Random isotopes in a harmonic stacked kagome lattice: the zero-point energy

Atoms of mass 1 on the infinite stacked kagome lattice (kagome layers directly above one another) have one displacement x each. A site has 4 in-plane bonds and 2 interlayer bonds. A bond costs ½K(x_i − x_j)², with K = 4 (in-plane) and 1 (interlayer), and each site has a tether 8x². Independently, with probability 1/5, each atom has its mass multiplied by 4.
Bound the quantum ground-state energy per atom, e, with ħ = 1.

Bounds and ranges, including those in percent, are rounded outwards (lower ends down, upper ends up). Gaps and other percentages come from the printed bounds.

Let ξ = 1 or 1/4 be the factor on an atom's inverse mass, so that ξ_k = ⟨ξᵏ⟩ = 0.85, 13/16, 0.803125, 205/256. With D the force-constant matrix in mass-weighted coordinates, e = ½ tr √D per atom. This is 2.892615 to 2.892616 if every ξ = 1, and 1.446307 to 1.446308 if every ξ = 1/4. It is jointly concave in the ξ's and, as a trace norm, jointly convex in their square roots. By Jensen's inequality, the uniform crystal with ξ = 0.85 gives e ≤ 2.6669, and that with ξ = 0.81 = ⟨√ξ⟩² gives e ≥ 2.6033. The latter is also the energy of two pure domains, up to rounding.

At most μ₀ = 1 mode per atom can have ω > 0. The moments μ_k = tr Dᵏ per atom are sums over closed walks on the atoms. Staying has the weight 34/m, and stepping along a bond −K/m. Using one atom j times brings a factor ξ_j:
μ₁ = 34ξ₁ = 28.9
μ₂ = 1156ξ₂ + 66ξ₁² = 986.935
μ₃ = 39304ξ₃ + 6732ξ₁ξ₂ − 256ξ₁³ = 36058.0965
μ₄ = 1336336ξ₄ + 305184ξ₁ξ₃ + 153618ξ₂² − 28156ξ₁²ξ₂ + 256ξ₁⁴ ≈ 1363466

Now 2e sums ω over the modes, and μ_k sums ω²ᵏ. By Hölder's inequality, e ≤ ½√(μ₀μ₁) ≤ 2.6880 and e ≥ ½√(μ₁³/μ₂) ≥ 2.4727. Polynomials that are nonnegative for ω ≥ 0 and have no odd power beyond ω, summed over the modes, do better:
(ω − 4)²(ω − 6)²(ω² + 20ω + 124) = ω⁶ − 128ω⁴ + 9328ω² − 48000ω + 71424 ≥ 0, so 96000e ≤ 71424μ₀ + 9328μ₁ − 128μ₂ + μ₃, or e ≤ 2.6119.
ω(ω − 4)²(ω − 6)²(31ω³ + 620ω² + 4444ω + 12000) = 31ω⁸ − 3368ω⁶ + 137968ω⁴ − 3200256ω² + 6912000ω ≥ 0, so 13824000e ≥ 3200256μ₁ − 137968μ₂ + 3368μ₃ − 31μ₄, or e ≥ 2.5678.

Such polynomials with n double roots need the moments up to μ_2n, and the best roots are Gauss nodes. The moments are exact, from an expansion in the fluctuations of ξ with the listed number of terms.
n | μ_2n/μ_(2n−1) | terms | e ≥ | e ≤ | gap/upper bound | seconds from n − 1 to n
2 | 37.8 | 726 | 2.573 | 2.611 | 1.5% | 0.005
3 | 39.3 | 6093 | 2.6001 | 2.6044 | 0.17% | 0.01
4 | 40.1 | 48115 | 2.60358 | 2.60405 | 0.018% | 0.1
5 | 40.7 | 368017 | 2.603882 | 2.604008 | 0.0048% | 0.9
6 | 41.1 | 2780976 | 2.603973 | 2.603999 | 0.0010% | 9
In all, 2.603973 ≤ e ≤ 2.603999.

The random mixture lies 0.023% to 0.025% above two pure domains, so zero-point motion strictly favours demixing. At other probabilities, with n = 5:
probability | μ₁ | μ₂ | e ≥ | e ≤ | excess over domains
0.1 | 31.45 | 1104.1 | 2.748305 | 2.748352 | 0.011% to 0.014%
0.25 | 27.625 | 928.63 | 2.531634 | 2.531804 | 0.023% to 0.031%
0.5 | 21.25 | 639.90625 | 2.170242 | 2.170470 | 0.03% to 0.05%
0.75 | 14.875 | 355.82 | 1.808479 | 1.808640 | 0.032% to 0.042%
0.9 | 11.05 | 187.59625 | 1.591127 | 1.591308 | 0.01% to 0.03%